Exact dimer ground states of a spin-(½, ½, 1, 1, 1) chain with two dimers and a lone spin per cell

Each cell n ∈ ℤ has spins aₙ, bₙ, cₙ, dₙ and fₙ of lengths ½, ½, 1, 1 and 1 (ħ = 1), in that order. With Tₙ = aₙ + bₙ and Uₙ = cₙ + dₙ,

H = D + λV, D = Σₙ [0.5 Tₙ² + 0.5 Uₙ²], V = Σₙ [dₙ·Tₙ₊₁ + cₙ·Tₙ + fₙ·Uₙ].

Singlets on these dimers have energy 0. Bracket the range −λ₋ ≤ λ ≤ λ₊ in which no state is lower.

Bounds are rounded outwards (lower ones down, upper ones up), but values after ≈ are rounded to the nearest. Percentages come from the printed bounds.

If C is a spin, or a sum of spins, outside a dimer of total spin T, and has length at most ℓ, then −r T²/2 ≤ C·T ≤ ℓ T²/2, with r = 1 for ℓ = ½ and ℓ + 1 otherwise, the triplet being the worst case. H ≥ 0 as long as each dimer's term in D pays for its terms in λV.

For λ > 0, the terms of V, grouped by dimer, obey (dₙ₋₁ + cₙ)·Tₙ ≥ −3 Tₙ²/2 and fₙ·Uₙ ≥ −2 Uₙ²/2, so λ₊ ≥ 1/3. H is also the sum of the translates of

0.25 T₁² + 0.25 T₂² + 0.5 U₁² + λ[d₁·T₂ + c₁·T₁ + f₁·U₁],

which on a₁…b₂ first turns negative at |λ| = 0.5000 for total spin 0, 0.4600 for 1, 0.5130 for 2 and 1.4698 for 3 (and no sooner for any other), so λ₊ ≥ 0.46.

Any state with ⟨λV⟩ < 0 wins once |λ| > ⟨D⟩/|⟨V⟩|. Trial states that gained little or nothing are left out. As a product state that repeats every two cells, couple a₁ with b₁ to a singlet, so that ⟨a₁·b₁⟩ = −3/4; couple c₁ + a₂ (spin 3/2) with d₁ to total spin ½, pointing up, so that ⟨c₁·d₁⟩ = −5/3, ⟨d₁·a₂⟩ = −5/6, ⟨cᶻ₁⟩ = 5/9, ⟨aᶻ₂⟩ = 5/18 and ⟨dᶻ₁⟩ = −1/3; couple b₂ + d₂ (spin 3/2) with c₂ to total spin ½, pointing up, so that ⟨b₂·c₂⟩ = −5/6, ⟨c₂·d₂⟩ = −5/3, ⟨bᶻ₂⟩ = 5/18, ⟨dᶻ₂⟩ = 5/9 and ⟨cᶻ₂⟩ = −1/3; point f₁, f₂ down. Per cell this has ⟨D⟩ = 121/162 and ⟨V⟩ = −31/27, so λ₊ ≤ 121/186 ≈ 0.6505. The best state of a finite run, with singlets and unpolarized lone spins elsewhere, gives λ₊ ≤ 1/2 on c₁d₁f₁ (total spin 0) and 0.4818 on c₁…f₂ (1). Sharing each term among its copies in a cluster, equally or optimally, gives these lower bounds on λ₊:

best cluster tried of each length | equal shares | optimized | short of 0.4818 by | time
c₁…c₂ | 0.404 | 0.404 | 16% | 0.02 s
a₁…b₂ | 0.460 | 0.460 | 4.5% | 0.03 s
a₁…c₂ | 0.337 | 0.470 | 2.4% | 0.1 s
a₁…d₂ | 0.2499 | 0.471 | 2.2% | 0.8 s

So 0.471 ≤ λ₊ ≤ 0.4818. The lower bound comes from the row a₁…d₂, and the upper from the finite run c₁…f₂, by separate certificates that are not printed.

For λ < 0, the terms of −V, grouped by dimer, obey −(dₙ₋₁ + cₙ)·Tₙ ≥ −2 Tₙ²/2 and −fₙ·Uₙ ≥ −Uₙ²/2, so λ₋ ≥ 1/2. H is also the sum of the translates of

0.25 T₁² + 0.25 T₂² + 0.5 U₁² + λ[d₁·T₂ + c₁·T₁ + f₁·U₁],

which on a₁…b₂ first turns negative at |λ| = 0.6540 for total spin 1, 0.6495 for 2, 0.6945 for 3 and 0.8000 for 4 (and no sooner for any other), so λ₋ ≥ 0.649.

As a product state that repeats every two cells, couple a₁ with b₁ to a singlet, so that ⟨a₁·b₁⟩ = −3/4; couple d₁ + a₂ (spin 3/2) with c₁ to total spin ½, pointing up, so that ⟨c₁·d₁⟩ = −5/3, ⟨c₁·a₂⟩ = −5/6, ⟨dᶻ₁⟩ = 5/9, ⟨aᶻ₂⟩ = 5/18 and ⟨cᶻ₁⟩ = −1/3; couple b₂ + c₂ (spin 3/2) with d₂ to total spin ½, pointing up, so that ⟨b₂·d₂⟩ = −5/6, ⟨c₂·d₂⟩ = −5/3, ⟨bᶻ₂⟩ = 5/18, ⟨cᶻ₂⟩ = 5/9 and ⟨dᶻ₂⟩ = −1/3; point f₁, f₂ up. Per cell this has ⟨D⟩ = 121/162 and ⟨V⟩ = 71/81, so λ₋ ≤ 121/142 ≈ 0.8521. Finite runs give λ₋ ≤ 0.7526 on c₁…d₂ (total spin 2) and 0.6938 on c₁…f₂ (3). Matrix-product states of bond dimension χ give λ₋ ≤ 1.6640/2.4143 ≤ 0.6893 (χ = 4), 1.5119/2.2293 ≤ 0.6782 (χ = 8) and 1.4954/2.2103 ≤ 0.6766 (χ = 16). Clusters give these lower bounds on λ₋:

best cluster tried of each length | equal shares | optimized | short of 0.6766 by | time
c₁…c₂ | 0.609 | 0.609 | 10% | 0.02 s
a₁…b₂ | 0.649 | 0.649 | 4.1% | 0.03 s
a₁…c₂ | 0.480 | 0.652 | 3.6% | 0.1 s
a₁…d₂ | 0.455 | 0.655 | 3.2% | 1 s

So 0.655 ≤ λ₋ ≤ 0.6766. The lower bound comes from the row a₁…d₂, and the upper from the state with χ = 16, by separate certificates that are not printed.